Power iteration with two-sided bounds for Rydberg atoms with blockade on a triangle with a tail

The bonds ⟨ij⟩ are 1–2, 1–3, 2–3, 3–4. Each atom is 0 or 1 (excited, at energy δ), and bonded atoms are never both excited. Each allowed flip has amplitude −g. Enclose the lowest eigenvalue E₀ for
  (a) g = 2 on site 3, 1 on site 4 and 3 elsewhere; δ = 2 on sites 1, 2 and 4 elsewhere
  (b) g = 1; δ = −1
  (c) g = 1; δ = 2
  (d) g = 1; δ = 4

Bounds are rounded outwards (lower ones down, upper ones up). Percentages come from the rounded numbers as printed.

(a) No off-diagonal element is positive, so by Perron–Frobenius some ground state is nonnegative and has every symmetry. Up to the site permutation (1 2), the amplitudes (with their weights) are ψ₁ on 0000 (1), ψ₂ on 1000 (2), ψ₃ on 0010 (1), ψ₄ on 0001 (1), ψ₅ on 1001 (2). The weight w counts the configurations that share an amplitude. H is symmetric for the squared norm Σ wψ², and ⟨H⟩ = Σ wψ(Hψ)/Σ wψ². On the amplitudes, H acts as
  (Hψ)₁ = −6ψ₂ − 2ψ₃ − ψ₄
  (Hψ)₂ = −3ψ₁ + 2ψ₂ − ψ₅
  (Hψ)₃ = −2ψ₁ + 4ψ₃
  (Hψ)₄ = −ψ₁ + 4ψ₄ − 6ψ₅
  (Hψ)₅ = −ψ₂ − 3ψ₄ + 6ψ₅

For any positive ψ, E₀ lies between the least and the greatest ratio Hψ/ψ (Collatz–Wielandt), taken entry by entry. A well-chosen constant minus H amplifies the ground state. Apply 6 − H repeatedly, removing common factors. Each row gives valid bounds, rounded outwards, with the first entry that sets each, and the best are kept:
ψ | Hψ | least ratio | greatest ratio
(1, 1, 1, 1, 1) | (−9, −2, 2, −3, 2) | −9.0000 (ψ₁) | 2.0000 (ψ₃)
(15, 8, 4, 9, 4) | (−65, −33, −14, −3, −11) | −4.3334 (ψ₁) | −0.3333 (ψ₄)
(155, 81, 38, 57, 35) | (−619, −338, −158, −137, −42) | −4.1729 (ψ₂) | −1.2000 (ψ₅)
The last ψ has ⟨H⟩ = (−95945 − 54756 − 6004 − 7809 − 2940)/(24025 + 13122 + 1444 + 3249 + 2450) ≤ −3.7808.

Hence −4.1729 ≤ E₀ ≤ −3.7808, a gap of 10% of the trial energy's depth below the best unsymmetrized configuration (at 0). Numerically (uncertified) E₀ ≈ −3.8973, so the lower bound has 70% of the slack.

(b) Now
  (Hψ)₁ = −2ψ₂ − ψ₃ − ψ₄
  (Hψ)₂ = −ψ₁ − ψ₂ − ψ₅
  (Hψ)₃ = −ψ₁ − ψ₃
  (Hψ)₄ = −ψ₁ − ψ₄ − 2ψ₅
  (Hψ)₅ = −ψ₂ − ψ₄ − 2ψ₅

Apply −H repeatedly:
ψ | Hψ | least ratio | greatest ratio
(1, 1, 1, 1, 1) | (−4, −3, −2, −4, −4) | −4.0000 (ψ₁) | −2.0000 (ψ₃)
(4, 3, 2, 4, 4) | (−12, −11, −6, −16, −15) | −4.0000 (ψ₄) | −3.0000 (ψ₁)
(12, 11, 6, 16, 15) | (−44, −38, −18, −58, −57) | −3.8000 (ψ₅) | −3.0000 (ψ₃)
(44, 38, 18, 58, 57) | (−152, −139, −62, −216, −210) | −3.7242 (ψ₄) | −3.4444 (ψ₃)
(152, 139, 62, 216, 210) | (−556, −501, −214, −788, −775) | −3.6905 (ψ₅) | −3.4516 (ψ₃)
The last ψ has ⟨H⟩ = −732766/200446 ≤ −3.6556.

Hence −3.6905 ≤ E₀ ≤ −3.6556, a gap of 2.1% of the trial energy's depth below the best unsymmetrized configuration (at −2). Numerically E₀ ≈ −3.6564, so the lower bound has 98% of the slack.

(c) Now
  (Hψ)₁ = −2ψ₂ − ψ₃ − ψ₄
  (Hψ)₂ = −ψ₁ + 2ψ₂ − ψ₅
  (Hψ)₃ = −ψ₁ + 2ψ₃
  (Hψ)₄ = −ψ₁ + 2ψ₄ − 2ψ₅
  (Hψ)₅ = −ψ₂ − ψ₄ + 4ψ₅

Apply 4 − H repeatedly:
ψ | Hψ | least ratio | greatest ratio
(1, 1, 1, 1, 1) | (−4, 0, 1, −1, 2) | −4.0000 (ψ₁) | 2.0000 (ψ₅)
(8, 4, 3, 5, 2) | (−16, −2, −2, −2, −1) | −2.0000 (ψ₁) | −0.4000 (ψ₄)
(48, 18, 14, 22, 9) | (−72, −21, −20, −22, −4) | −1.5000 (ψ₁) | −0.4444 (ψ₅)
(264, 93, 76, 110, 40) | (−372, −118, −112, −124, −43) | −1.4737 (ψ₃) | −1.0750 (ψ₅)
The last ψ has ⟨H⟩ = −145748/108070 ≤ −1.3486.

Hence −1.4737 ≤ E₀ ≤ −1.3486, a gap of 9.3% of the trial energy's depth below the best unsymmetrized configuration (at 0). Numerically E₀ ≈ −1.3527, so the lower bound has 97% of the slack.

(d) Now
  (Hψ)₁ = −2ψ₂ − ψ₃ − ψ₄
  (Hψ)₂ = −ψ₁ + 4ψ₂ − ψ₅
  (Hψ)₃ = −ψ₁ + 4ψ₃
  (Hψ)₄ = −ψ₁ + 4ψ₄ − 2ψ₅
  (Hψ)₅ = −ψ₂ − ψ₄ + 8ψ₅

Apply 7 − H repeatedly:
ψ | Hψ | least ratio | greatest ratio
(1, 1, 1, 1, 1) | (−4, 2, 3, 1, 6) | −4.0000 (ψ₁) | 6.0000 (ψ₅)
(11, 5, 4, 6, 1) | (−20, 8, 5, 11, −3) | −3.0000 (ψ₅) | 1.8334 (ψ₄)
(97, 27, 23, 31, 10) | (−108, 1, −5, 7, 22) | −1.1135 (ψ₁) | 2.2000 (ψ₅)
(787, 188, 166, 210, 48) | (−752, −83, −123, −43, −14) | −0.9556 (ψ₁) | −0.2047 (ψ₄)
The last ψ has ⟨H⟩ = −653824/766321 ≤ −0.8531.

Hence −0.9556 ≤ E₀ ≤ −0.8531, a gap of 12% of the trial energy's depth below the best unsymmetrized configuration (at 0). Numerically E₀ ≈ −0.8635, so the lower bound has 90% of the slack.